The zero-point energy of springs on a graph of six sites and seven bonds

Each site has a position x and a momentum p = −i∂/∂x. Enclose the lowest eigenvalue E₀ of
  (a) 2H = Σ pᵢ² + 3x₁² + x₂² + x₃² + x₄² + x₅² + 3x₆² + (x₁ − x₂)² + 4(x₂ − x₃)² + 4(x₃ − x₄)² + 4(x₃ − x₅)² + 4(x₃ − x₆)² + (x₄ − x₆)² + (x₅ − x₆)²
  (b) 2H = Σ pᵢ² + x₁² + x₂² + 4x₃² + x₄² + x₅² + 4x₆² + (x₁ − x₂)² + (x₂ − x₃)² + 4(x₃ − x₄)² + 4(x₃ − x₅)² + 4(x₃ − x₆)² + 4(x₄ − x₆)² + 4(x₅ − x₆)²

Bounds are rounded outwards (lower ones down, upper ones up), and the rounded matrix W has its diagonal lowered where the proof needs it. Percentages come from the rounded numbers as printed.

(a) The potential is xᵀKx/2, with K = [[4, −1, 0, 0, 0, 0], [−1, 6, −4, 0, 0, 0], [0, −4, 17, −4, −4, −4], [0, 0, −4, 6, 0, −1], [0, 0, −4, 0, 6, −1], [0, 0, −4, −1, −1, 9]]. Dropping the springs gives E₀ ≥ 2 + √3 ≥ 3.7320, and a product of Gaussians gives E₀ ≤ ½Σ√Kᵢᵢ = 5/2 + 3√6/2 + √17/2 ≤ 8.2358. The exact answer is ½ tr √K, so let W be a rounded, symmetric √K. With A = ∇ + Wx and R = K − W², 2H = A†·A + ΣWᵢᵢ + xᵀRx. If R is diagonally dominant then R ⪰ 0, and ½ tr W is a lower bound. The energy of the state exp(−xᵀWx/2) exceeds that by ¼ tr(RW⁻¹), which is at most (tr R)/(4w) if W ⪰ w > 0.

Keeping only the diagonal and the bonds, take W = [[1.8, −0.2, 0, 0, 0, 0], [−0.2, 1.9, −0.7, 0, 0, 0], [0, −0.7, 3.7, −0.7, −0.7, −0.7], [0, 0, −0.7, 2, 0, −0.3], [0, 0, −0.7, 0, 2, −0.3], [0, 0, −0.7, −0.3, −0.3, 2.7]].
Then R = [[0.72, −0.26, −0.14, 0, 0, 0], [−0.26, 1.86, −0.08, −0.49, −0.49, −0.49], [−0.14, −0.08, 1.35, −0.22, −0.22, 0.06], [0, −0.49, −0.22, 1.42, −0.58, −0.08], [0, −0.49, −0.22, −0.58, 1.42, −0.08], [0, −0.49, 0.06, −0.08, −0.08, 1.04]], whose diagonal dominates by 0.32, 0.05, 0.63, 0.05, 0.05, 0.33. So E₀ ≥ 7.05. Gershgorin's discs give w = 0.9, and E₀ ≤ 7.05 + 7.81/(4·0.9) = 3319/360 ≤ 9.2195, which does not improve on the earlier upper bound.

Take W = [[1.9, −0.25, −0.05, 0, 0, 0], [−0.25, 2.25, −0.7, −0.1, −0.1, −0.1], [−0.05, −0.7, 3.8, −0.7, −0.7, −0.65], [0, −0.1, −0.7, 2.2, −0.15, −0.3], [0, −0.1, −0.7, −0.15, 2.2, −0.3], [0, −0.1, −0.65, −0.3, −0.3, 2.85]].
Then R = [[0.325, 0.0025, 0.11, −0.06, −0.06, −0.0575], [0.0025, 0.355, 0.0175, −0.09, −0.09, −0.005], [0.11, 0.0175, 0.665, −0.17, −0.17, −0.1675], [−0.06, −0.09, −0.17, 0.5475, 0.07, 0.005], [−0.06, −0.09, −0.17, 0.07, 0.5475, 0.005], [−0.0575, −0.005, −0.1675, 0.005, 0.005, 0.265]], whose diagonal dominates by 0.035, 0.15, 0.03, 0.1525, 0.1525, 0.025. So E₀ ≥ 7.6. Gershgorin's discs give w = 0.95, and E₀ ≤ 7.6 + 2.705/(4·0.95) = 6317/760 ≤ 8.3119, which does not improve on the earlier upper bound.

Hence 7.6 ≤ E₀ ≤ 8.2358, a gap of 14% of the upper bound on what the springs add (8.2358 − 3.732 = 4.5038). Numerically (uncertified) E₀ ≈ 7.8747, so the upper bound has 57% of the slack.

(b) Now K = [[2, −1, 0, 0, 0, 0], [−1, 3, −1, 0, 0, 0], [0, −1, 17, −4, −4, −4], [0, 0, −4, 9, 0, −4], [0, 0, −4, 0, 9, −4], [0, 0, −4, −4, −4, 16]]. Without springs, E₀ ≥ 4, and a product of Gaussians gives E₀ ≤ ½Σ√Kᵢᵢ = 5 + √2/2 + √3/2 + √17/2 ≤ 8.6347.

Keeping only the diagonal and the bonds, take W = [[1.3, −0.3, 0, 0, 0, 0], [−0.3, 1.5, −0.2, 0, 0, 0], [0, −0.2, 3.8, −0.7, −0.7, −0.6], [0, 0, −0.7, 2.6, 0, −0.7], [0, 0, −0.7, 0, 2.6, −0.7], [0, 0, −0.6, −0.7, −0.7, 3.7]].
Then R = [[0.22, −0.16, −0.06, 0, 0, 0], [−0.16, 0.62, 0.06, −0.14, −0.14, −0.12], [−0.06, 0.06, 1.18, 0.06, 0.06, −0.48], [0, −0.14, 0.06, 1.26, −0.98, −0.01], [0, −0.14, 0.06, −0.98, 1.26, −0.01], [0, −0.12, −0.48, −0.01, −0.01, 0.97]], whose diagonal dominates by 0, 0, 0.46, 0.07, 0.07, 0.35. So E₀ ≥ 7.75. Gershgorin's discs give w = 1, and E₀ ≤ 7.75 + 5.51/(4·1) = 9.1275, which does not improve on the earlier upper bound.

Take W = [[1.3, −0.32, −0.02, 0, 0, 0], [−0.32, 1.6, −0.18, −0.04, −0.04, −0.04], [−0.02, −0.18, 3.9, −0.66, −0.66, −0.64], [0, −0.04, −0.66, 2.8, −0.16, −0.68], [0, −0.04, −0.66, −0.16, 2.8, −0.68], [0, −0.04, −0.64, −0.68, −0.68, 3.8]].
Then R = [[0.2072, −0.0756, 0.0464, −0.026, −0.026, −0.0256], [−0.0756, 0.3004, −0.0948, 0.0236, 0.0236, 0.0464], [0.0464, −0.0948, 0.4764, −0.126, −0.126, 0.0232], [−0.026, 0.0236, −0.126, 0.2348, −0.0036, −0.0448], [−0.026, 0.0236, −0.126, −0.0036, 0.2348, −0.0448], [−0.0256, 0.0464, 0.0232, −0.0448, −0.0448, 0.224]], whose diagonal dominates by 0.0076, 0.0364, 0.06, 0.0108, 0.0108, 0.0392. So E₀ ≥ 8.1. Gershgorin's discs give w = 0.96, and E₀ ≤ 8.1 + 1.6776/(4·0.96) ≤ 8.5369.

Hence 8.1 ≤ E₀ ≤ 8.5369, a gap of 9.6% of the upper bound on what the springs add (8.5369 − 4 = 4.5369). Numerically E₀ ≈ 8.2677, so the upper bound has 62% of the slack.